# Completing a square for each off-diagonal term: 2 electrons in 3 orbitals of the pentadienyl cation

The pentadienyl cation (C₅H₇⁺, SMILES C=C[CH+]C=C, with its heavy atoms numbered from the left). Bond lengths in Å: C2–C3, C3–C4 1.40; C4–C5 1.36. We keep 2 electrons in 3 delocalized RHF/6-31G* orbitals, named by their main parts, and freeze the other 34. Filled in the mean field: 1 = π(C3–C4–C5). Empty: 2 = π*(C4–C5) − π*(C2–C3–C4), 3 = π*(C4–C5) + π*(C2–C3–C4). Only the repulsion integrals that round to at least 30 millihartree in size are kept, and the mean field of the others is included in h.

H = Σ h_pq E_pq + ½ Σ (pq|rs) (E_pq E_rs − δ_qr E_ps), where E_pq = a†_p↑ a_q↑ + a†_p↓ a_q↓. It is defined by these rounded integrals, in units of 5 millihartree, with h_pq = h_qp and (pq|rs) = (qp|rs) = (rs|pq). Any others are zero.
h11 = −205, h22 = −140, h33 = −118, h13 = −11, h23 = −18
(11|11) = 84, (11|22) = 69, (11|33) = 81, (22|22) = 77, (22|33) = 73, (33|33) = 86
(12|12) = 17, (13|13) = 18, (23|23) = 24
(11|13) = 11, (11|23) = 9, (22|13) = −7, (33|13) = 9
(12|23) = −17

Proved bounds are rounded outwards, the gaps between them come from the printed numbers, and a number after “at most” is rounded up. Means, estimates and other approximate numbers below are rounded one at a time, so a list of them can miss its exact total in the last digit, and one that shows as zero may just be small. The bounds and gains that are used to compare choices come from unrounded coefficients, so a proof with rounded ones can differ from them. Choices that are combined are tuned again together, so their gains do not simply add.

The aim is to bound the lowest energy E with one up and one down electron from below, by using the Cauchy–Schwarz inequality to trade every term that moves electrons for terms that only count them.

## A trial state

H is small enough to diagonalize numerically, so we use the ground state and its energy to choose a short trial state, allowing up to nine configurations and 30 determinants in all. For an upper bound, mix these configurations, where |0↑↓⟩ means a†_2↑ a†_3↓ acting on the vacuum, and so on:
φ1 = |200⟩
φ2 = |020⟩
φ3 = |002⟩
φ4 = |0↑↓⟩ − |0↓↑⟩
φ5 = |↑0↓⟩ − |↓0↑⟩
The determinant |200⟩ has the energy −2·205 + 84 = −326. By the Slater–Condon rules, the lower triangle of ⟨φi|H + 326|φj⟩ is
φ1: 0
φ2: 17, 123
φ3: 18, 24, 176
φ4: 0, −36, −36, 330
φ5: 0, −34, −4, 0, 204
Take ψ = 100 φ1 − 13 φ2 − 9 φ3 − 2 φ4 − 2 φ5. Then ⟨ψ|H + 326|ψ⟩ = −38885 and ⟨ψ|ψ⟩ = 10266, so E ≤ −326 − 38885/10266 ≤ −329.78.

## The terms to pay for

Write a1 = a_1↑ and b1 = a_1↓, x1 = a1†a1 and y1 = b1†b1 for their occupations, x1′ = 1 − x1, and so on. Let D be the part of H that is diagonal in these occupations. The ground state can be taken even or odd under reversing all spins. Then a term and its mirror image have the same mean, so we add their coefficients, and we average over each determinant and its mirror image. Measured from −326, D has the values
|200⟩ 0, |↑↓0⟩ 50, |↑0↓⟩ 84, |020⟩ 123, |0↑↓⟩ 141, |002⟩ 176

The amplitude of a single hop can depend on the other occupations. Wherever the hop can act, we can rewrite it by using x + x′ = 1 and the fixed numbers of electrons: the x add up to 1 and the y add up to 1. We choose the form whose pieces will be cheapest, which usually means factors that are rarely 1 in ψ:
a3†a1: −22 + 22 y1 + 20 x2 − 14 y2 + 18 y3 becomes −36 y2 − 4 y3
a3†a2: −36 + 18 x1 + 18 y1 becomes −18 y1 − 36 y2 − 36 y3

The rest of H is then Σ t (X + X†), with these terms.

| term | X | t | 2t ⟨X⟩ in ψ |
| --- | --- | --- | --- |
| 1 | a1†b2†b1a2 | 17 | 0.00 |
| 2 | a1†b3†b2a2 | −34 | −0.17 |
| 3 | a1†b3†b1a3 | 18 | 0.01 |
| 4 | a2†b2†b1a1 | 17 | −4.31 |
| 5 | a2†b3†b2a1 | −34 | 0.00 |
| 6 | a2†b3†b2a3 | 24 | 0.02 |
| 7 | a3†b3†b1a1 | 18 | −3.16 |
| 8 | a3†b3†b2a2 | 24 | 0.55 |
| 9 | y2a3†a1 | −36 | 0.00 |
| 10 | y3a3†a1 | −4 | −0.01 |
| 11 | y1a3†a2 | −18 | 0.00 |
| 12 | y2a3†a2 | −36 | −0.18 |
| 13 | y3a3†a2 | −36 | −0.13 |

## Choosing how to factor each term

If X = ±A†B, and α and β are positive with αβ ≥ t², then
α A†A + β B†B + t (X + X†) = (αA ± tB)†(αA ± tB)/α + (β − t²/α) B†B ≥ 0.
So the term can be traded for −α A†A − β B†B, which is diagonal. In a state where these two have the means p and q, the best ratio is α/β = q/p, and the trade costs 2|t| √(pq). We want the factoring with the smallest pq, among those with at most two fermion operators in each factor. To estimate p and q, use ψ, adding 0.001 to the probability of every determinant, without normalizing again, so that none is free.

Term 2, a1†b3†b2a2:
(b3a1)†(b2a2): ⟨x1y3⟩ ≈ 0.00139 and ⟨x2y2⟩ ≈ 0.01746, which costs about 0.33
−(b2†a1)†(b3†a2): ⟨x1y2′⟩ ≈ 0.97648 and ⟨x2y3′⟩ ≈ 0.01846, which costs about 9.13
(a2†a1)†(b3†b2): ⟨x1x2′⟩ ≈ 0.97748 and ⟨y2y3′⟩ ≈ 0.01985, which costs about 9.47
(b2†b3)†(a1†a2): ⟨y2′y3⟩ ≈ 0.01167 and ⟨x1′x2⟩ ≈ 0.01985, which costs about 1.03
−(a2†b3)†(a1†b2): ⟨x2′y3⟩ ≈ 0.0103 and ⟨x1′y2⟩ ≈ 0.0189, which costs about 0.95
(a2†b2†)†(a1†b3†): ⟨x2′y2′⟩ ≈ 0.9868 and ⟨x1′y3′⟩ ≈ 0.0212, which costs about 9.84
Take (b3a1)†(b2a2).

Term 4, a2†b2†b1a1:
(b2a2)†(b1a1): ⟨x2y2⟩ ≈ 0.0175 and ⟨x1y1⟩ ≈ 0.9751, which costs about 4.44
−(b1†a2)†(b2†a1): ⟨x2y1′⟩ ≈ 0.01885 and ⟨x1y2′⟩ ≈ 0.97648, which costs about 4.61
(a1†a2)†(b2†b1): ⟨x1′x2⟩ ≈ 0.0199 and ⟨y1y2′⟩ ≈ 0.9775, which costs about 4.74
(b1†b2)†(a2†a1): ⟨y1′y2⟩ ≈ 0.0199 and ⟨x1x2′⟩ ≈ 0.9775, which costs about 4.74
−(a1†b2)†(a2†b1): ⟨x1′y2⟩ ≈ 0.01885 and ⟨x2′y1⟩ ≈ 0.97648, which costs about 4.61
(a1†b1†)†(a2†b2†): ⟨x1′y1′⟩ ≈ 0.0291 and ⟨x2′y2′⟩ ≈ 0.9868, which costs about 5.76
Take (b2a2)†(b1a1).

Term 7, a3†b3†b1a1:
(b3a3)†(b1a1): ⟨x3y3⟩ ≈ 0.0089 and ⟨x1y1⟩ ≈ 0.9751, which costs about 3.35
−(b1†a3)†(b3†a1): ⟨x3y1′⟩ ≈ 0.0103 and ⟨x1y3′⟩ ≈ 0.9761, which costs about 3.61
(a1†a3)†(b3†b1): ⟨x1′x3⟩ ≈ 0.01167 and ⟨y1y3′⟩ ≈ 0.97748, which costs about 3.84
(b1†b3)†(a3†a1): ⟨y1′y3⟩ ≈ 0.01167 and ⟨x1x3′⟩ ≈ 0.97748, which costs about 3.84
−(a1†b3)†(a3†b1): ⟨x1′y3⟩ ≈ 0.0103 and ⟨x3′y1⟩ ≈ 0.9761, which costs about 3.61
(a1†b1†)†(a3†b3†): ⟨x1′y1′⟩ ≈ 0.02913 and ⟨x3′y3′⟩ ≈ 0.99455, which costs about 6.13
Take (b3a3)†(b1a1).

Term 9, y2a3†a1:
(b2a3)†(b2a1): ⟨x3y2⟩ ≈ 0.00139 and ⟨x1y2⟩ ≈ 0.00100, which costs about 0.08
−(a1†b2)†(a3†b2): ⟨x1′y2⟩ ≈ 0.01885 and ⟨x3′y2⟩ ≈ 0.01846, which costs about 1.34
(y2)†(a3†a1): ⟨y2⟩ ≈ 0.01985 and ⟨x1x3′⟩ ≈ 0.97748, which costs about 10.03
(a1†a3)†(y2): ⟨x1′x3⟩ ≈ 0.0117 and ⟨y2⟩ ≈ 0.0199, which costs about 1.10
Take (b2a3)†(b2a1).

Term 12, y2a3†a2:
(b2a3)†(b2a2): ⟨x3y2⟩ ≈ 0.00139 and ⟨x2y2⟩ ≈ 0.01746, which costs about 0.35
−(a2†b2)†(a3†b2): ⟨x2′y2⟩ ≈ 0.0024 and ⟨x3′y2⟩ ≈ 0.0185, which costs about 0.48
(y2)†(a3†a2): ⟨y2⟩ ≈ 0.0199 and ⟨x2x3′⟩ ≈ 0.0199, which costs about 1.43
(a2†a3)†(y2): ⟨x2′x3⟩ ≈ 0.0117 and ⟨y2⟩ ≈ 0.0199, which costs about 1.10
Take (b2a3)†(b2a2).

## Balancing the squares

Factor the other terms by the same rule. The bound will be the lowest value of what is left of D, so no determinant may be lowered too far. Each proof is tuned with a small margin for rounding and a slight preference for small α and β, which can lower its bound a little. With the ratios that suit ψ, |002⟩ would be left at about −62.0. Shifting the ratios numerically, to make the lowest value as high as possible, gives these.

| term | t | X | α A†A | β B†B | slack in ψ |
| --- | --- | --- | --- | --- | --- |
| 1 | 17 | (b2a1)†(b1a2) | 17 x1y2 | 17 x2y1 | 0.00 |
| 2 | −34 | (b3a1)†(b2a2) | 110 x1y3 | 10.51 x2y2 | 0.04 |
| 3 | 18 | (b3a1)†(b1a3) | 18 x1y3 | 18 x3y1 | 0.03 |
| 4 | 17 | (b2a2)†(b1a1) | 87.3 x2y2 | 3.32 x1y1 | 0.37 |
| 5 | −34 | (b3a2)†(b2a1) | 37.3 x2y3 | 31 x1y2 | 0.01 |
| 6 | 24 | (b3a2)†(b2a3) | 24 x2y3 | 24 x3y2 | 0.04 |
| 7 | 18 | (b3a3)†(b1a1) | 127 x3y3 | 2.56 x1y1 | 0.34 |
| 8 | 24 | (b3a3)†(b2a2) | 33.2 x3y3 | 17.35 x2y2 | 1.09 |
| 9 | −36 | (b2a3)†(b2a1) | 39.5 x3y2 | 32.82 x1y2 | 0.02 |
| 10 | −4 | (b3a3)†(b3a1) | 1.71 x3y3 | 9.36 x1y3 | 0.00 |
| 11 | −18 | (b1a3)†(b1a2) | 23.6 x3y1 | 13.73 x2y1 | 0.01 |
| 12 | −36 | (b2a3)†(b2a2) | 97.4 x3y2 | 13.31 x2y2 | 0.07 |
| 13 | −36 | (b3a3)†(b3a2) | 18.41 x3y3 | 70.4 x2y3 | 0.05 |

What is left of D is
|200⟩ −5.88, |↑↓0⟩ −5.775, |↑0↓⟩ −5.48, |020⟩ −5.47, |0↑↓⟩ −5.3, |002⟩ −4.32
Its lowest value gives E ≥ −326 − 5.88 = −331.88. That is at most 2.10 below the upper bound. The slacks in the table account for 2.07, and determinants that are left above the lowest for 0.02. Rounding accounts for the remaining 0.01.

## Looking for better squares

No ratios can do much better with these squares, because they can't rule out a mixture of determinants with about these probabilities, each including its mirror image, in which the terms lower the energy by as much as the squares allow:
|200⟩ 0.920, |↑↓0⟩ 0.011, |↑0↓⟩ 0.0065, |020⟩ 0.035, |0↑↓⟩ 0.0093, |002⟩ 0.018
These are rounded, and any under 0.000001 are left out, so they may not add up to exactly 1.

A new square can help only if it rules that mixture out.
- Another factoring can help only if its pq is smaller for the mixture.
- Putting 1 = a†a + aa† between A† and B, for any spin orbital, gives factors with one more fermion operator, which lower fewer determinants.
- A square of two products lets its term lower the energy, whatever its sign in ψ. If the term doesn't really lower the energy, add a third product that cancels the other two on ψ. Its cross terms change other terms' coefficients.

For each term, we scan all the other factorings, and all the ways to insert 1 just once in its present factoring, to find which cost least for the mixture. We also scan the terms' factors for a third product that cancels well. The candidates are the most promising few of each kind, judged by their costs and by the terms' signs in ψ.

With the best unrounded ratios, the squares so far give about −331.81. Here are the candidates that the scan picks, with costs from the unrounded probabilities, and each with the rise from that when all the ratios are balanced again (computed, not proved).
1. Factor some of term 1 as −(b1†a1)†(b2†a2). Its cost for the mixture goes from 0.19 to 0.32. Rise: 0.00.
2. Square b3a3 + b2a2 + 0.22 b1a1 for term 8. That term's full cost for the mixture is 1.20, and it contributes 0.55 in ψ. Rise: 1.70.
3. Square b2a3 − b2a1 − b3a2 for term 9. That term's full cost for the mixture is 0.37, and it contributes 0.00 in ψ. Rise: 0.00.
4. Factor some of term 10 as −(a1†b3)†(a3†b3). Its cost for the mixture goes from 0.06 to 0.11. Rise: 0.00.
5. Square b2a3 − b2a2 + 1.2 b3a3 for term 12. That term's full cost for the mixture is 0.91, and it contributes −0.18 in ψ. Rise: 0.00.
We add them in turn, largest rise first, and keep up to four that each gain more than 0.03 plus 6% of the gap to the upper bound, both alone and on top of those already kept. If together they close less than 15% of that gap, we keep none.
Take candidate 2, for a bound of about −330.11.

We scan again, and try five candidates, but none raises the bound by as much as 0.01 (computed, not proved).

## The improved proof

With |A|² = A†A, subtract
24|b3a3 + b2a2 + 0.22 b1a1|², which takes 24 x3y3 + 24 x2y2 + 1.1616 x1y1 from D
That leaves t = 11.72 for term 4, t = 12.72 for term 7 and t = 0 for term 8.

| term | t | X | α A†A | β B†B | slack in ψ |
| --- | --- | --- | --- | --- | --- |
| 1 | 17 | (b2a1)†(b1a2) | 17 x1y2 | 17 x2y1 | 0.00 |
| 2 | −34 | (b3a1)†(b2a2) | 107 x1y3 | 10.81 x2y2 | 0.05 |
| 3 | 18 | (b3a1)†(b1a3) | 18 x1y3 | 18 x3y1 | 0.03 |
| 4 | 11.72 | (b2a2)†(b1a1) | 78.7 x2y2 | 1.75 x1y1 | 0.03 |
| 5 | −34 | (b3a2)†(b2a1) | 39.2 x2y3 | 29.49 x1y2 | 0.02 |
| 6 | 24 | (b3a2)†(b2a3) | 24 x2y3 | 24 x3y2 | 0.04 |
| 7 | 12.72 | (b3a3)†(b1a1) | 132 x3y3 | 1.23 x1y1 | 0.01 |
| 9 | −36 | (b2a3)†(b2a1) | 41.6 x3y2 | 31.16 x1y2 | 0.02 |
| 10 | −4 | (b3a3)†(b3a1) | 1.98 x3y3 | 8.11 x1y3 | 0.00 |
| 11 | −18 | (b1a3)†(b1a2) | 24.2 x3y1 | 13.39 x2y1 | 0.01 |
| 12 | −36 | (b2a3)†(b2a2) | 97.7 x3y2 | 13.27 x2y2 | 0.07 |
| 13 | −36 | (b3a3)†(b3a2) | 20.67 x3y3 | 62.7 x2y3 | 0.06 |

What is left of D is
|200⟩ −4.1416, |↑↓0⟩ −4.02, |↑0↓⟩ −3.655, |020⟩ −3.78, |0↑↓⟩ −3.6, |002⟩ −2.65
Its lowest value gives E ≥ −326 − 4.1416 = −330.1416. That is at most 0.37 below the upper bound. The slacks in the table account for 0.34, the squares of three products for 0.00, and determinants that are left above the lowest for 0.02. Rounding accounts for the remaining 0.01.

## Result

So, rounding outwards, −330.15 ≤ E ≤ −329.78 is proved for this Hamiltonian. The window is 0.37 wide (about 1.9 millihartree), against the 3.78 by which the upper bound lies below the lowest determinant. Diagonalizing in floating point gives E ≈ −329.83, which isn't part of the proof.

# The same method for the π electrons of the formamidinium ion

The formamidinium ion (CH₅N₂⁺, SMILES NC=[NH2+], with its heavy atoms numbered from the left). Bond lengths in Å: N1–C, C–N3 1.30. We keep 4 electrons in 3 delocalized RHF/6-31G orbitals, named by their main parts, and freeze the other 20. Filled in the mean field: 1 = p(N1) + p(C) + p(N3), 2 = p(N1) − p(N3). Empty: 3 = p(N1) − p(C) + p(N3).

H = Σ h_pq E_pq + ½ Σ (pq|rs) (E_pq E_rs − δ_qr E_ps), where E_pq = a†_p↑ a_q↑ + a†_p↓ a_q↓. It is defined by these rounded integrals, in units of 10 millihartree, with h_pq = h_qp and (pq|rs) = (qp|rs) = (rs|pq). Any others are zero.
h11 = −188, h22 = −174, h33 = −149
(11|11) = 42, (11|22) = 41, (11|33) = 44, (22|22) = 44, (22|33) = 39, (33|33) = 51
(12|12) = 16, (13|13) = 10, (23|23) = 9
(11|13) = −1, (22|13) = 6, (33|13) = −7
(12|23) = 11

The aim is to bound the lowest energy E with two up and two down electrons from below, by using the Cauchy–Schwarz inequality to trade every term that moves electrons for terms that only count them.

## A trial state

H is small enough to diagonalize numerically, so we use the ground state and its energy to choose a short trial state, allowing up to nine configurations and 30 determinants in all. For an upper bound, mix these configurations, where |↑2↓⟩ means a†_1↑ a†_2↑ a†_2↓ a†_3↓ acting on the vacuum, and so on:
φ1 = |220⟩
φ2 = |022⟩
φ3 = |202⟩
φ4 = |↑2↓⟩ − |↓2↑⟩
The determinant |220⟩ has the energy −2·188 − 2·174 + 42 + 44 + 4·41 − 2·16 = −506. By the Slater–Condon rules, the lower triangle of ⟨φi|H + 506|φj⟩ is
φ1: 0
φ2: 10, 93
φ3: 9, 16, 81
φ4: 0, −12, −22, 108
Take ψ = 100 φ1 − 9 φ2 − 10 φ3 − 3 φ4. Then ⟨ψ|H + 506|ψ⟩ = −18483 and ⟨ψ|ψ⟩ = 10199, so E ≤ −506 − 18483/10199 ≤ −507.81.

## The terms to pay for

The ground state can be taken even or odd under reversing all spins. Then a term and its mirror image have the same mean, so we add their coefficients, and we average over each determinant and its mirror image. Measured from −506, D has the values
|220⟩ 0, |2↑↓⟩ 32, |↑2↓⟩ 44, |202⟩ 81, |↑↓2⟩ 85, |022⟩ 93

The amplitude of a single hop can depend on the other occupations. Wherever the hop can act, we can rewrite it by using x + x′ = 1 and the fixed numbers of electrons: the x′ add up to 1 and the y′ add up to 1. We choose the form whose pieces will be cheapest, which usually means factors that are rarely 1 in ψ:
a3†a1: −2 y1 − 10 x2 + 12 y2 − 14 y3 becomes −12 y1′ − 26 y2′

The rest of H is then Σ t (X + X†), with these terms.

| term | X | t | 2t ⟨X⟩ in ψ |
| --- | --- | --- | --- |
| 1 | a1†b2†b1a2 | 16 | 0.00 |
| 2 | a1†b3†b2a2 | 22 | −0.13 |
| 3 | a1†b3†b1a3 | 10 | 0.02 |
| 4 | a2†b2†b1a1 | 16 | 0.28 |
| 5 | a2†b3†b2a1 | 22 | 0.00 |
| 6 | a2†b3†b2a3 | 9 | 0.00 |
| 7 | a3†b3†b1a1 | 10 | −1.76 |
| 8 | a3†b3†b2a2 | 9 | −1.76 |
| 9 | y1′a3†a1 | −12 | −0.06 |
| 10 | y2′a3†a1 | −26 | 0.00 |

## Choosing how to factor each term

Term 2, a1†b3†b2a2:
(b3a1)†(b2a2): ⟨x1y3⟩ ≈ 0.0147 and ⟨x2y2⟩ ≈ 0.9942, which costs about 5.32
−(b2†a1)†(b3†a2): ⟨x1y2′⟩ ≈ 0.0118 and ⟨x2y3′⟩ ≈ 0.9834, which costs about 4.74
(a2†a1)†(b3†b2): ⟨x1x2′⟩ ≈ 0.0128 and ⟨y2y3′⟩ ≈ 0.9844, which costs about 4.94
(b2†b3)†(a1†a2): ⟨y2′y3⟩ ≈ 0.0128 and ⟨x1′x2⟩ ≈ 0.0118, which costs about 0.54
−(a2†b3)†(a1†b2): ⟨x2′y3⟩ ≈ 0.0118 and ⟨x1′y2⟩ ≈ 0.0108, which costs about 0.50
(a2†b2†)†(a1†b3†): ⟨x2′y2′⟩ ≈ 0.0108 and ⟨x1′y3′⟩ ≈ 0.0019, which costs about 0.20
Take (a2†b2†)†(a1†b3†).

Term 7, a3†b3†b1a1:
(b3a3)†(b1a1): ⟨x3y3⟩ ≈ 0.0217 and ⟨x1y1⟩ ≈ 0.9943, which costs about 2.94
−(b1†a3)†(b3†a1): ⟨x3y1′⟩ ≈ 0.010 and ⟨x1y3′⟩ ≈ 0.982, which costs about 1.98
(a1†a3)†(b3†b1): ⟨x1′x3⟩ ≈ 0.0118 and ⟨y1y3′⟩ ≈ 0.9844, which costs about 2.16
(b1†b3)†(a3†a1): ⟨y1′y3⟩ ≈ 0.0118 and ⟨x1x3′⟩ ≈ 0.9844, which costs about 2.16
−(a1†b3)†(a3†b1): ⟨x1′y3⟩ ≈ 0.010 and ⟨x3′y1⟩ ≈ 0.982, which costs about 1.98
(a1†b1†)†(a3†b3†): ⟨x1′y1′⟩ ≈ 0.0089 and ⟨x3′y3′⟩ ≈ 0.9815, which costs about 1.87
Take (a1†b1†)†(a3†b3†).

Term 8, a3†b3†b2a2:
(b3a3)†(b2a2): ⟨x3y3⟩ ≈ 0.02175 and ⟨x2y2⟩ ≈ 0.99420, which costs about 2.65
−(b2†a3)†(b3†a2): ⟨x3y2′⟩ ≈ 0.0118 and ⟨x2y3′⟩ ≈ 0.9834, which costs about 1.94
(a2†a3)†(b3†b2): ⟨x2′x3⟩ ≈ 0.0128 and ⟨y2y3′⟩ ≈ 0.9844, which costs about 2.02
(b2†b3)†(a3†a2): ⟨y2′y3⟩ ≈ 0.0128 and ⟨x2x3′⟩ ≈ 0.9844, which costs about 2.02
−(a2†b3)†(a3†b2): ⟨x2′y3⟩ ≈ 0.0118 and ⟨x3′y2⟩ ≈ 0.9834, which costs about 1.94
(a2†b2†)†(a3†b3†): ⟨x2′y2′⟩ ≈ 0.0108 and ⟨x3′y3′⟩ ≈ 0.9815, which costs about 1.85
Take (a2†b2†)†(a3†b3†).

Term 9, y1′a3†a1:
(b1†a3)†(b1†a1): ⟨x3y1′⟩ ≈ 0.010 and ⟨x1y1′⟩ ≈ 0.003, which costs about 0.13
−(a1†b1†)†(a3†b1†): ⟨x1′y1′⟩ ≈ 0.009 and ⟨x3′y1′⟩ ≈ 0.002, which costs about 0.10
(y1′)†(a3†a1): ⟨y1′⟩ ≈ 0.0118 and ⟨x1x3′⟩ ≈ 0.9844, which costs about 2.59
(a1†a3)†(y1′): ⟨x1′x3⟩ ≈ 0.0118 and ⟨y1′⟩ ≈ 0.0118, which costs about 0.28
Take −(a1†b1†)†(a3†b1†).

Term 10, y2′a3†a1:
(b2†a3)†(b2†a1): ⟨x3y2′⟩ ≈ 0.0118 and ⟨x1y2′⟩ ≈ 0.0118, which costs about 0.61
−(a1†b2†)†(a3†b2†): ⟨x1′y2′⟩ ≈ 0.001 and ⟨x3′y2′⟩ ≈ 0.001, which costs about 0.05
(y2′)†(a3†a1): ⟨y2′⟩ ≈ 0.0128 and ⟨x1x3′⟩ ≈ 0.9844, which costs about 5.84
(a1†a3)†(y2′): ⟨x1′x3⟩ ≈ 0.0118 and ⟨y2′⟩ ≈ 0.0128, which costs about 0.64
Take −(a1†b2†)†(a3†b2†).

## Balancing the squares

Factor the other terms by the same rule. With the ratios that suit ψ, |022⟩ would be left at about −34.9. Shifting the ratios numerically, to make the lowest value as high as possible, gives these.

| term | t | X | α A†A | β B†B | slack in ψ |
| --- | --- | --- | --- | --- | --- |
| 1 | 16 | (a2†b1†)†(a1†b2†) | 16 x2′y1′ | 16 x1′y2′ | 0.00 |
| 2 | 22 | (a2†b2†)†(a1†b3†) | 9.9 x2′y2′ | 48.9 x1′y3′ | 0.01 |
| 3 | 10 | (a3†b1†)†(a1†b3†) | 10 x3′y1′ | 10 x1′y3′ | 0.04 |
| 4 | 16 | (a1†b1†)†(a2†b2†) | 17.5 x1′y1′ | 14.63 x2′y2′ | 0.56 |
| 5 | 22 | (a1†b2†)†(a2†b3†) | 22 x1′y2′ | 22 x2′y3′ | 0.00 |
| 6 | 9 | (a3†b2†)†(a2†b3†) | 9 x3′y2′ | 9 x2′y3′ | 0.00 |
| 7 | 10 | (a1†b1†)†(a3†b3†) | 72 x1′y1′ | 1.39 x3′y3′ | 0.17 |
| 8 | 9 | (a2†b2†)†(a3†b3†) | 59 x2′y2′ | 1.38 x3′y3′ | 0.17 |
| 9 | −12 | −(a1†b1†)†(a3†b1†) | 5.93 x1′y1′ | 24.3 x3′y1′ | 0.01 |
| 10 | −26 | −(a1†b2†)†(a3†b2†) | 26 x1′y2′ | 26 x3′y2′ | 0.00 |

What is left of D is
|220⟩ −2.77, |2↑↓⟩ −1, |↑2↓⟩ −2.6, |202⟩ −2.53, |↑↓2⟩ 45, |022⟩ −2.43
Its lowest value gives E ≥ −506 − 2.77 = −508.77. That is at most 0.96 below the upper bound. The slacks in the table account for 0.96, and determinants that are left above the lowest for 0.01. Rounding accounts for the remaining −0.01.

## Looking for better squares

No ratios can do much better with these squares, because they can't rule out a mixture of determinants with about these probabilities, each including its mirror image, in which the terms lower the energy by as much as the squares allow:
|220⟩ 0.951, |↑2↓⟩ 0.0088, |202⟩ 0.022, |022⟩ 0.018
These are rounded, and any under 0.000001 are left out, so they may not add up to exactly 1.

With the best unrounded ratios, the squares so far give about −508.75. Here are the candidates that the scan picks, with costs from the unrounded probabilities, and each with the rise from that when all the ratios are balanced again (computed, not proved).
1. Factor some of term 1 as −(b1†a1)†(b2†a2). Its cost for the mixture goes from 0.00 to 0.00. Rise: 0.00.
2. Square a2†b2† + a1†b3† − 0.78 a1†b1† for term 2. That term's full cost for the mixture is 0.43, and it contributes −0.13 in ψ. Rise: 0.00.
3. Factor some of term 3 as −(b1†a1)†(b3†a3). Its cost for the mixture goes from 0.09 to 0.09. Rise: 0.00.
4. Square a3†b1† + a1†b3† + 0.67 a1†b1† for term 3. That term's full cost for the mixture is 0.09, and it contributes 0.02 in ψ. Rise: 0.10.
5. Square a1†b1† + a2†b2† + 0.19 a3†b3† for term 4. That term's full cost for the mixture is 0.64, and it contributes 0.28 in ψ. Rise: 0.88.
Take candidate 5, for a bound of about −507.87.

What can't be ruled out now is a mixture of determinants with about these probabilities, each including its mirror image, in which the terms lower the energy by as much as the squares allow:
|220⟩ 0.976, |↑2↓⟩ 0.0045, |202⟩ 0.011, |022⟩ 0.0089
These are rounded, and any under 0.000001 are left out, so they may not add up to exactly 1.

With the best unrounded ratios, the squares so far give about −507.87. Here are the candidates that the scan picks, with costs from the unrounded probabilities, and each with the rise from that when all the ratios are balanced again (computed, not proved).
1. Factor some of term 1 as −(b1†a1)†(b2†a2). Its cost for the mixture goes from 0.00 to 0.00. Rise: 0.00.
2. Square a2†b2† + a1†b3† − 0.78 a1†b1† for term 2. That term's full cost for the mixture is 0.22, and it contributes −0.13 in ψ. Rise: 0.00.
3. Factor some of term 3 as −(b1†a1)†(b3†a3). Its cost for the mixture goes from 0.05 to 0.05. Rise: 0.00.
4. Square a3†b1† + a1†b3† + 0.67 a1†b1† for term 3. That term's full cost for the mixture is 0.05, and it contributes 0.02 in ψ. Rise: 0.05.
5. Square a1†b1† + a3†b1† + 2 a1†b3† for term 9. That term's full cost for the mixture is 0.11, and it contributes −0.06 in ψ. Rise: 0.05.
Take candidate 4, for a bound of about −507.82.

We allow only two rounds, so we stop here.

## The improved proof

With |A|² = A†A, subtract
42.1|a1†b1† + a2†b2† + 0.19 a3†b3†|², which takes 42.1 x1′y1′ + 42.1 x2′y2′ + 1.51981 x3′y3′ from D
9|a3†b1† + a1†b3† + 0.67 a1†b1†|², which takes 9 x3′y1′ + 9 x1′y3′ + 4.0401 x1′y1′ from D
That leaves t = 1 for term 3, t = −26.1 for term 4, t = 2.001 for term 7, t = 1.001 for term 8 and t = 0.06 for term 9.

| term | t | X | α A†A | β B†B | slack in ψ |
| --- | --- | --- | --- | --- | --- |
| 1 | 16 | (a2†b1†)†(a1†b2†) | 16 x2′y1′ | 16 x1′y2′ | 0.00 |
| 2 | 22 | (a2†b2†)†(a1†b3†) | 6.8 x2′y2′ | 71.2 x1′y3′ | 0.00 |
| 3 | 1 | (a3†b1†)†(a1†b3†) | x3′y1′ | x1′y3′ | 0.00 |
| 4 | −26.1 | (a1†b1†)†(a2†b2†) | 28 x1′y1′ | 24.33 x2′y2′ | 0.00 |
| 5 | 22 | (a1†b2†)†(a2†b3†) | 22 x1′y2′ | 22 x2′y3′ | 0.00 |
| 6 | 9 | (a3†b2†)†(a2†b3†) | 9 x3′y2′ | 9 x2′y3′ | 0.00 |
| 7 | 2.001 | (a1†b1†)†(a3†b3†) | 20 x1′y1′ | 0.21 x3′y3′ | 0.01 |
| 8 | 1.001 | (a2†b2†)†(a3†b3†) | 9.4 x2′y2′ | 0.11 x3′y3′ | 0.00 |
| 9 | 0.06 | −(a1†b1†)†(a3†b1†) | 0.02 x1′y1′ | 0.18 x3′y1′ | 0.00 |
| 10 | −26 | −(a1†b2†)†(a3†b2†) | 26 x1′y2′ | 26 x3′y2′ | 0.00 |

What is left of D is
|220⟩ −1.83981, |2↑↓⟩ −1, |↑2↓⟩ −1.69, |202⟩ −1.63, |↑↓2⟩ 45, |022⟩ −1.1601
Its lowest value gives E ≥ −506 − 1.83981 = −507.83981. That is at most 0.03 below the upper bound. The slacks in the table account for 0.01, the squares of three products for 0.00, and determinants that are left above the lowest for 0.01. Rounding accounts for the remaining 0.01.

## Result

So, rounding outwards, −507.84 ≤ E ≤ −507.81 is proved for this Hamiltonian. The window is 0.03 wide (about 0.30 millihartree), against the 1.81 by which the upper bound lies below the lowest determinant. Diagonalizing in floating point gives E ≈ −507.81, which isn't part of the proof.